Size consistency of a 2-RDM bound: one C–N π bond and two lone pairs of the molecule N=C(O)S with the three bonds at C each 24° out of plane, far from a copy

A. The molecule CH₃NOS (SMILES N=C(O)S), with the three bonds at C each 24° out of plane. Bond lengths in Å: N–C 1.25. We keep 6 electrons in 4 delocalized RHF/cc-pVDZ orbitals, named by their main parts, and freeze the other 34. Filled in the mean field: 1 = p(N) + p(C) + p(O), 2 = p(N) + p(C) − p(O) + p(S), 3 = p(N) − p(S). Empty: 4 = p(N) − p(C).

B is a copy of A, with orbitals 5, 6, 7 and 8.

H = Σ h_pq E_pq + ½ Σ (pq|rs)(E_pq E_rs − δ_qr E_ps), where E_pq = a_p†a_q + b_p†b_q, and a and b annihilate up and down electrons. Our bounds are for this finite model, defined by these rounded integrals, with h_pq = h_qp, (pq|rs) = (qp|rs) = (rs|pq) and all others zero. All energies are in millihartree.
h11 = −2310, h22 = −2026, h33 = −1746, h44 = −1730, h55 = −2310, h66 = −2026, h77 = −1746, h88 = −1730, h12 = 114, h13 = −14, h14 = 44, h23 = −68, h24 = 88, h34 = 11, h56 = 114, h57 = −14, h58 = 44, h67 = −68, h68 = 88, h78 = 11
(11|11) = 482, (11|22) = 419, (11|33) = 266, (11|44) = 391, (22|22) = 394, (22|33) = 288, (22|44) = 380, (33|33) = 380, (33|44) = 296, (44|44) = 534, (55|55) = 482, (55|66) = 419, (55|77) = 266, (55|88) = 391, (66|66) = 394, (66|77) = 288, (66|88) = 380, (77|77) = 380, (77|88) = 296, (88|88) = 534
(12|12) = 145, (13|13) = 32, (14|14) = 65, (23|23) = 71, (24|24) = 75, (34|34) = 42, (56|56) = 145, (57|57) = 32, (58|58) = 65, (67|67) = 71, (68|68) = 75, (78|78) = 42
(11|12) = −102, (11|13) = 9, (11|14) = −2, (11|23) = 52, (11|24) = −50, (11|34) = −8, (22|12) = −57, (22|13) = 12, (22|14) = 16, (22|23) = 44, (22|24) = −14, (22|34) = 10, (33|12) = 43, (33|13) = −19, (33|14) = −6, (33|23) = −47, (33|24) = 13, (33|34) = −6, (44|12) = 60, (44|13) = 67, (44|14) = −34, (44|23) = 89, (44|24) = 8, (44|34) = 24, (55|56) = −102, (55|57) = 9, (55|58) = −2, (55|67) = 52, (55|68) = −50, (55|78) = −8, (66|56) = −57, (66|57) = 12, (66|58) = 16, (66|67) = 44, (66|68) = −14, (66|78) = 10, (77|56) = 43, (77|57) = −19, (77|58) = −6, (77|67) = −47, (77|68) = 13, (77|78) = −6, (88|56) = 60, (88|57) = 67, (88|58) = −34, (88|67) = 89, (88|68) = 8, (88|78) = 24
(12|13) = 31, (12|14) = −28, (12|24) = 48, (12|34) = 18, (13|14) = −5, (13|23) = 41, (13|24) = 14, (13|34) = 16, (14|23) = 10, (14|24) = 46, (14|34) = 39, (23|24) = 14, (23|34) = 27, (24|34) = 51, (56|57) = 31, (56|58) = −28, (56|68) = 48, (56|78) = 18, (57|58) = −5, (57|67) = 41, (57|68) = 14, (57|78) = 16, (58|67) = 10, (58|68) = 46, (58|78) = 39, (67|68) = 14, (67|78) = 27, (68|78) = 51

A and B are so far apart that they don't interact, but we treat them as one system, with one electron removed, so N = 11. Does the error of a lower bound add over the two, and how cheaply can we bound the energy E of the lowest doublet to within 0.7, using no density matrix that covers a whole molecule? The variational 2-RDM (two-electron reduced density matrix) lower bound, or bootstrap, is a semidefinite program. Its unknowns are the one- and two-body moments (expectation values), and it minimizes ⟨H⟩ under conditions that the true state meets. The moments that it finds, the minimizer, need not be those of any state. They can be taken real, and averaged over spin rotations, the changes of orbitals' signs that leave H unchanged and a common phase of A's orbitals. For an open shell, averaging over rotations makes the program smaller but the bound weaker. We start with the sum rules ⟨N⟩ = 11, ⟨E_pq N⟩ = 11⟨E_pq⟩ and ⟨S²⟩ = ¾, and with ⟨O†O⟩ ≥ 0 for every O that removes two electrons (the P condition), adds two (Q) or moves one (G). At each step we try further conditions, going on to larger ones, up to a limit, if none gains much. We shortlist them by their results, and from that list keep the cheapest that meets the target, or else the cheapest that gains at least nine tenths as much as the best.

For orbital 1, say, α1 = a1†a1, β1 = b1†b1, α1′ = 1 − α1, n1 = E11, m1 = 2 − n1, q1 = n1 − 1, S1 is its spin, and z1, s1 and d1 project on zero, single and double occupation. A configuration lists the number of electrons in each orbital. The upper bound comes from a trial state, here an equal mixture of the two degenerate lowest doublet eigenvectors, at −14724.89. Its main configurations, with their weights rounded down, are 22202210 45.4%, 22102220 45.4%, 20122220 0.61%, 22202012 0.61%, 21122210 0.59%, 22102112 0.59%. Numbers are computed in floating point unless they are called proved. Proved bounds are rounded outwards. Unproved energies and gains can be off by 1 in their last digit, as we round them so that they add up. Working uses the printed numbers, an expectation value given without working uses the unrounded moments, and a 0 may be a small number rounded.

The best way to share the electrons is A with 5 electrons and spin ½, at −7180.78, and B with 6 electrons and spin 0, at −7544.11, or the reverse. On each alone, P, Q and G leave gaps of 1.19 and 0.00, which add up to 1.19. H has no terms that link A and B, so equally good minimizers can differ in the moments that do, and a difference or violation there may cost no energy.

Step 1. P, Q and G give −14759.90, which leaves a gap of 35.01. We show a few of the moments, rounded, in units of 10⁻³. We mostly pick ones that differ a lot from the trial state's, or that a test below depends on.
moment | meaning | trial state | minimizer
m2q3 | holes in orbital 2 times excess electrons in orbital 3 | 15 | 54
m6q7 | holes in orbital 6 times excess electrons in orbital 7 | 15 | 54
n4n8 | electrons in orbital 4 times electrons in orbital 8 | 7 | 86
q3n4 | excess electrons in orbital 3 times electrons in orbital 4 | 9 | −50
q3n8 | excess electrons in orbital 3 times electrons in orbital 8 | 38 | 115
q7n8 | excess electrons in orbital 7 times electrons in orbital 8 | 9 | −50
E21 | an electron from orbital 1 to orbital 2 | −28 | −38
Against the trial state, the minimizer changes the terms of H that move no electrons by −7.0. Among the others, it saves most on moving an electron from orbital 1 to orbital 2 (−3.1), then an electron from orbital 5 to orbital 6 (−3.1), then an electron from orbital 2 to orbital 3 (−2.9).

From the trial state to the minimizer, A's mean number of electrons goes 5.5000 → 5.5000, its variance 0.2500 → 0.0694 and its squared spin 0.3750 → 0.3502. A's energy changes by −17.503, and B's by −17.503.

At each step we separately build a bound on each molecule's own energy, and may reserve a numbered test for one of them, even if other kinds of test promise more. To find the other numbered tests, we scan thousands of simple inequalities at the minimizer, and pick a few that it breaks, favouring short ones with a large estimated gain. For contrast, we sometimes add one that it meets.

(1) X = α7 + β7 + α8 − β5′ − β6′ − 1 takes integer values, so X(X − 1) ≥ 0.
⟨½X(X − 1)⟩ = ⟨1 + 2 β5′ + 2 β6′ − α7 − β7 − α8 + β5′β6′ − β5′α7 − β5′β7 − β5′α8 − β6′α7 − β6′β7 − β6′α8 + α7β7 + α7α8 + β7α8⟩ = 1000 + 2(13) + 2(36) − 740 − 740 − 59 + 0 − 10 − 12 − 12 − 28 − 35 − 29 + 486 + 13 + 20 = −48, which is impossible. The trial state gives 3.5.

(2) X = q3 + n4 − m1 − m2, the electrons in molecule A less 5, takes integer values, so X² ≥ X.
⟨X⟩ = ⟨q3 + n4 − m1 − m2⟩ = 481 + 118 − 26 − 73 = 500
⟨X²⟩ = ⟨1 + m1 + m2 + n4 + 2 z1 + 2 z2 − s3 + 2 d4 + 2 m1m2 − 2 m1q3 − 2 m1n4 − 2 m2q3 − 2 m2n4 + 2 q3n4⟩ = 1000 + 26 + 73 + 118 + 2(6) + 2(20) − 508 + 2(56) + 2(14) − 2(19) − 2(50) − 2(54) − 2(117) + 2(−50) = 321
⟨½X(X − 1)⟩ = ½(321) − ½(500) = −89.5, which is impossible. The trial state gives 0.

(3) Let F be the part of H on molecule A.
Diagonalizing it for each number of electrons and spin that can occur there, and rounding down to eighths, shows that F is at least: (0, 0) 0, (1, ½) −2350.5, (2, 0) −4196.125, (2, 1) −4085.75, (3, ½) −5515.75, (3, 3/2) −5364.125, (4, 0) −6522.625, (4, 1) −6523.125, (4, 2) −6202, (5, ½) −7180.875, (5, 3/2) −6974.75, (6, 0) −7544.125, (6, 1) −7348.625, (7, ½) −7292.875, (8, 0) −6534.
With X = n1 + n2 + n3 + n4 − 6, it follows that F ≥ L = −7544.125 − 363 X. This is a subsystem constraint.
As plain numbers, the minimizer has ⟨F⟩ = −7379.95 and ⟨X⟩ = −0.5, so ⟨F − L⟩ = −7379.95 + 7544.125 + 363(−0.5) = −17.325, which is impossible. The trial state gives 0.18.

Erdahl's T1 condition is ⟨O†O + OO†⟩ ≥ 0 for any sum O of products of three annihilators. The three-body terms cancel. T2 is like T1, but for products of a creator followed by two annihilators. Braces limit O to some orbitals. Three sets in braces give the orbitals for each of O's three factors. Doublet or quartet limits O to that spin.
A condition's cost is its number of Lagrange multipliers: one for an equation or inequality, and r(r + 1)/2 for each spin block with r rows, which makes 6304 for P, Q and G. Its least eigenvalue is that of its matrix at the current minimizer, in the moments' units, with a row for each distinct product of operators. Its gain is the rise in the bound when we add it and solve again.
We usually include T1 or T2 on one whole molecule, drawn at random. To search for good orbitals for another condition, we estimate the gains of many choices, solve with up to three of the most promising, and list the best. Other candidates may just take the orbitals of a numbered test. In all we solve with 12 conditions, and list 8.
condition | cost | least eigenvalue | gain
(1) alone | 1 | – | 11.67
(3) alone | 1 | – | 16.84
(2) alone | 1 | – | 30.05
quartet T2 on {1,4,7} | 45 | −6.5 | 0.11
T1 on {5,6,7,8} | 220 | −31 | 17.06
T1 on {3,7}{4,8}{2,3,5,6,7} | 633 | −30 | 16.11
T2 on {3,7}†{4,8}{1,2,5,6} | 664 | −22 | 2.20
T2 on {5,6,7,8} | 2380 | −7.7 | 0.91
We keep (2) alone, and the gap falls to 4.96.

Step 2. The unit is now 10⁻⁴.
moment | meaning | trial state | minimizer
m2n8 | holes in orbital 2 times electrons in orbital 8 | 40 | 566
n4n8 | electrons in orbital 4 times electrons in orbital 8 | 67 | 973
S3·S8 | spin correlation of orbital 3 and orbital 8 | 0 | 99
S7·S8 | spin correlation of orbital 7 and orbital 8 | −34 | −102
E42 | an electron from orbital 2 to orbital 4 | −146 | −166

A's mean number of electrons goes 5.5000 → 5.5000, its variance 0.2500 → 0.2500 and its squared spin 0.3750 → 0.3332. A's energy changes by −2.48, and B's by −2.48.

(4) W = S7·S8 − S3·S8 vanishes unless orbital 8 has an unpaired electron. If only orbital 7 has one too, W ≥ −¾, and if only 3 has, W ≥ −¼. If both have, W is 0 in the quartet and ±½√3 in the doublets. So, rounding down, W ≥ −⅞ s8.
⟨⅞ s8 + S7·S8 − S3·S8⟩ = ⅞(49) + (−102) − 99 ≈ −158, which is impossible. The trial state gives 31.

(5) The spin of orbital 3 can couple to orbital 8 only while that holds one electron, and S3·S8 is −¾ in a singlet and ¼ in a triplet. So S3·S8 ≤ ¼ s8.
⟨¼ s8 − S3·S8⟩ = ¼(49) − 99 ≈ −87, which is impossible. The trial state gives 18.6. Mixing in 87/105.6 ≈ 82% of the trial state would repair it, so alone it can close at most that much of the gap.

We can ask that a few orbitals have a positive reduced density matrix, with only the electron numbers and spins that the other orbitals can complete. Its higher moments are new unknowns, shared with any other condition on those orbitals. A density matrix has a row for each allowed state. Higher moments are chosen to make the least eigenvalue as large as possible, even where kept conditions share them.
We solve with 11 conditions, and list 7.
condition | cost | least eigenvalue | gain
(5) alone | 1 | – | 0.07
density matrix of {3,7,8} | 104 | −11 | 0.18
T1 on {1,2,3,4} | 220 | −63 | 1.30
quartet T2 on {1,2,3,4} | 300 | −91 | 0.87
T2 on {3,4,5,7,8}†{8}{5,6,7} | 585 | −130 | 0.59
T1 on {7,8}{5,6,7}{2,3,5,8} | 808 | −135 | 1.37
T2 on {5,6,7,8} | 2380 | −91 | 1.29
The last addition has raised the gain of T2 on {5,6,7,8} from 0.91 to 1.29. We keep T1 on {1,2,3,4}, and the gap falls to 3.66.

Step 3.
moment | meaning | trial state | minimizer
q3 | excess electrons in orbital 3 | 4857 | 6753
s3 | orbital 3 singly occupied | 5012 | 3141
S4·S7 | spin correlation of orbital 4 and orbital 7 | 0 | 142
S7·S8 | spin correlation of orbital 7 and orbital 8 | −34 | −143
E86 | an electron from orbital 6 to orbital 8 | −146 | −142

A's mean number of electrons goes 5.5000 → 5.6932, its variance 0.2500 → 0.2127 and its squared spin 0.3750 → 0.2269. A's energy changes by −70.61, and B's by +66.95.

(6) An orbital that is empty or doubly occupied acts as a spin ½ (Anderson's pseudospin), which adding a pair flips. W = ¼[(n6 − 1)(n7 − 1) − (E67² + E76²)] is a product of the pseudospins of orbitals 6 and 7. It is ¼ or −¾ if neither is singly occupied, and otherwise 0. So W ≤ ¼(1 − s7).
⟨¼(1 − s7) − W⟩ = ⟨¼ − ¼ q7 − ¼ s7 + ¼ m6q7 + ½ E76²⟩ = 2500 − ¼(3043) − ¼(6659) + ¼(142) + ½(−174) = 23, so it holds. The trial state gives 104.

(7) While orbital 4 holds one electron, the other orbitals have spin 0 or 1, to make ½ in all. Then S4·S = ½(S² + S4² − (S − S4)²) is ¾ or −¼. So S4·S ≤ ¾ s4.
⟨S4·S⟩ = ⟨¾ s4 + S1·S4 + S2·S4 + S3·S4 + S4·S5 + S4·S6 + S4·S7 + S4·S8⟩ = ¾(40) + (−3) + 5 + (−28) + 1 + (−7) + 142 + 4 = 144
⟨¾ s4 − S4·S⟩ = ¾(40) − 144 = −114, which is impossible. The trial state gives 28.5. So alone it can close at most 114/142.5 ≈ 80% of the gap.

(8) The spin of orbital 7 can couple to orbital 8 only while that holds one electron. So S7·S8 ≥ −¾ s8.
⟨¾ s8 + S7·S8⟩ = ¾(72) + (−143) = −89, which is impossible. The trial state gives 21.8. So alone it can close at most 89/110.8 ≈ 80% of the gap.

We solve with 13 conditions, and list 10.
condition | cost | least eigenvalue | gain
(7) alone | 1 | – | 0.05
(8) alone | 1 | – | 0.13
(7) for every choice of orbitals | 8 | – | 0.05
density matrix of {6,7} | 15 | −9.4 | 0.04
T1 on {8}{5,6,7}{5,6,7} | 51 | −107 | 1.44
T1 on {5,6,7,8} | 220 | −109 | 2.30
quartet T2 on {5,6,7,8} | 300 | −150 | 1.40
T2 on {6,7,8}†{7,8}{5,6,8} | 681 | −131 | 1.10
T1 on {7,8}{5,6,7}{2,3,5,8} | 808 | −109 | 1.71
T2 on {5,6,7,8} | 2380 | −150 | 1.90
The last addition has raised the gain of T1 on {7,8}{5,6,7}{2,3,5,8} from 1.37 to 1.71. We keep T1 on {5,6,7,8}, and the gap falls to 1.36.

Step 4.
moment | meaning | trial state | minimizer
m2n8 | holes in orbital 2 times electrons in orbital 8 | 40 | 377
n4n8 | electrons in orbital 4 times electrons in orbital 8 | 67 | 572
S3·S8 | spin correlation of orbital 3 and orbital 8 | 0 | 16
S4·S7 | spin correlation of orbital 4 and orbital 7 | 0 | 16
E42 | an electron from orbital 2 to orbital 4 | −146 | −165
Against the trial state, the minimizer changes the terms of H that move no electrons by +0.73. Among the others, it saves most on moving an electron from orbital 2 to orbital 4 (−0.90), then an electron from orbital 6 to orbital 8 (−0.90), then a pair from orbital 1 to orbital 4 (−0.32).

A's mean number of electrons goes 5.5000 → 5.5000, its variance 0.2500 → 0.2500 and its squared spin 0.3750 → 0.3694. A's energy changes by −0.68, and B's by −0.68.

(9) Let T = S5 + S6 + S7 + S8, the spin of molecule B, and R = S − T. They must couple to spin ½, so T·S = ½(S² + T² − R²) is 0 if T² = 0, and otherwise has these ranges: T² = ¾, −¼ to ¾; T² = 2, −½ to 1; T² = 15/4, −¾ to 5/4; T² = 6, −1 to 3/2. So T² − T·S ≥ 0.
⟨T·R⟩ = ⟨S1·S5 + S2·S5 + S3·S5 + S4·S5 + S1·S6 + S2·S6 + S3·S6 + S4·S6 + S1·S7 + S2·S7 + S3·S7 + S4·S7 + S1·S8 + S2·S8 + S3·S8 + S4·S8⟩ = −1 + (−3) + 2 + 0 + (−3) + (−4) + 11 + 2 + 2 + 11 + 5 + 16 + 0 + 2 + 16 + 0 = 56
With T·S = T² + T·R, ⟨T² − T·S⟩ = ⟨−T·R⟩ = −56, which is impossible. The trial state gives 0.

T2′ extends T2 by letting each of its two squares add its own single annihilators, on any of the same orbitals, to O. Three-positivity is ⟨O†O⟩ ≥ 0 for every O with terms of degree one and three, with the three-body moments as new unknowns.
We solve with 23 conditions, and list 12. From a long list like this one we also drop some at random, but never the best of all.
condition | cost | least eigenvalue | gain
(9) alone | 1 | – | 0.28
T1 on {1,2,3,5} | 220 | 4833 | 0.00
T1 on {4,8}{1,2,3}{5,6,7} | 837 | −21 | 0.00
density matrix of {4,6,7,8} | 847 | −0.61 | 0.22
T1 on {1,2,3,4,7} | 875 | −18 | 0.00
three-positivity on {6,7,8} | 1094 | −8.5 | 0.17
T2′ on {1,2,3,4}†{3,4}{1,2,3,4} | 1806 | −22 | 0.34
T2 on {5,6,7,8} | 2380 | −16 | 0.29
T1 on {1,2,3,4,6,7} | 2695 | −21 | 0.00
T2′ on {1,2,3,4} | 2928 | −36 | 0.51
quartet T2 on {1,4,5,6,7,8} | 4095 | −15 | 0.19
T1 on {3,4,8}{5,6,7,8}{1,2,3,4,6} | 5019 | −22 | 0.00
We keep T2′ on {1,2,3,4}, and the gap falls to 0.85.

Step 5.
moment | meaning | trial state | minimizer
q3 | excess electrons in orbital 3 | 4857 | 6357
s3 | orbital 3 singly occupied | 5012 | 3516
m6n8 | holes in orbital 6 times electrons in orbital 8 | 861 | 921
q7n8 | excess electrons in orbital 7 times electrons in orbital 8 | 87 | 31
E86 | an electron from orbital 6 to orbital 8 | −146 | −141

A's mean number of electrons goes 5.5000 → 5.6533, its variance 0.2500 → 0.2265 and its squared spin 0.3750 → 0.2594. A's energy changes by −55.816, and B's by +54.962.

(10) X = α7 + α8 − α5′ − α6′ takes integer values, so X(X − 1) ≥ 0.
⟨½X(X − 1)⟩ = ⟨α5′ + α6′ + α5′α6′ − α5′α7 − α5′α8 − α6′α7 − α6′α8 + α7α8⟩ = 100 + 266 + 2 − 71 − 95 − 177 − 227 + 191 = −11, which is impossible. The trial state gives 0.

We solve with 8 conditions, and list 5.
condition | cost | least eigenvalue | gain
(10) alone | 1 | – | 0.17
three-positivity on {6,7,8} | 1094 | −9.3 | 0.20
quartet T2 on {1,5,6,7,8} | 1275 | −16 | 0.23
T2′ on {1,2,3,4}†{3,4}{1,2,3,4} | 1806 | 0.13 | 0.00
T1 on {1,2,3,4,6,7} | 2695 | −34 | 0.00
The last addition has cut the gain of T2′ on {1,2,3,4}†{3,4}{1,2,3,4} from 0.34 to 0.00. We keep (10) alone, and the gap falls to 0.68.

In place of our additions, the density matrices of {1,2,3,4} and {5,6,7,8} would treat each molecule exactly, cost 1694 and leave 0.00. Since H conserves A's number of electrons, we could also fix it with further sum rules, and take the least of the bounds for all possible numbers. For those nearest the trial state's, P, Q and G alone then give −13821.68 for 4, −14726.22 for 5, −14726.22 for 6 and −13821.68 for 7.

Our five additions cost 3370, and meet the target. Leaving out each addition in turn would lose 1.84, 0.12, 1.90, 0.55 and 0.17. For comparison, P, Q and G would leave 5.13 with all of T1 at a cost of 15792, or 28.22 with all of T2′ at a cost of 164856.

For the member of the multiplet with Sz = S, which S₊ annihilates, instead of the average over rotations, P, Q and G alone would cost 18200 and leave an energy gap of 25.92.

For the conditions that we kept, the Lagrange multipliers write H as a constant plus terms with nonnegative expectation values (a sum-of-squares certificate, too long to print). Rounding them and the trial state, checking in exact arithmetic and rounding the result outwards proves −14725.58 ≤ E ≤ −14724.89.
Evaluating the certificate in the trial state shows where the remaining gap is, rounded so as to add up: 0.11 in Q, 0.18 in G, 0.05 in T1 on {1,2,3,4}, 0.28 in T1 on {5,6,7,8} and 0.06 in T2′ on {1,2,3,4}. The other conditions have under 0.01 each.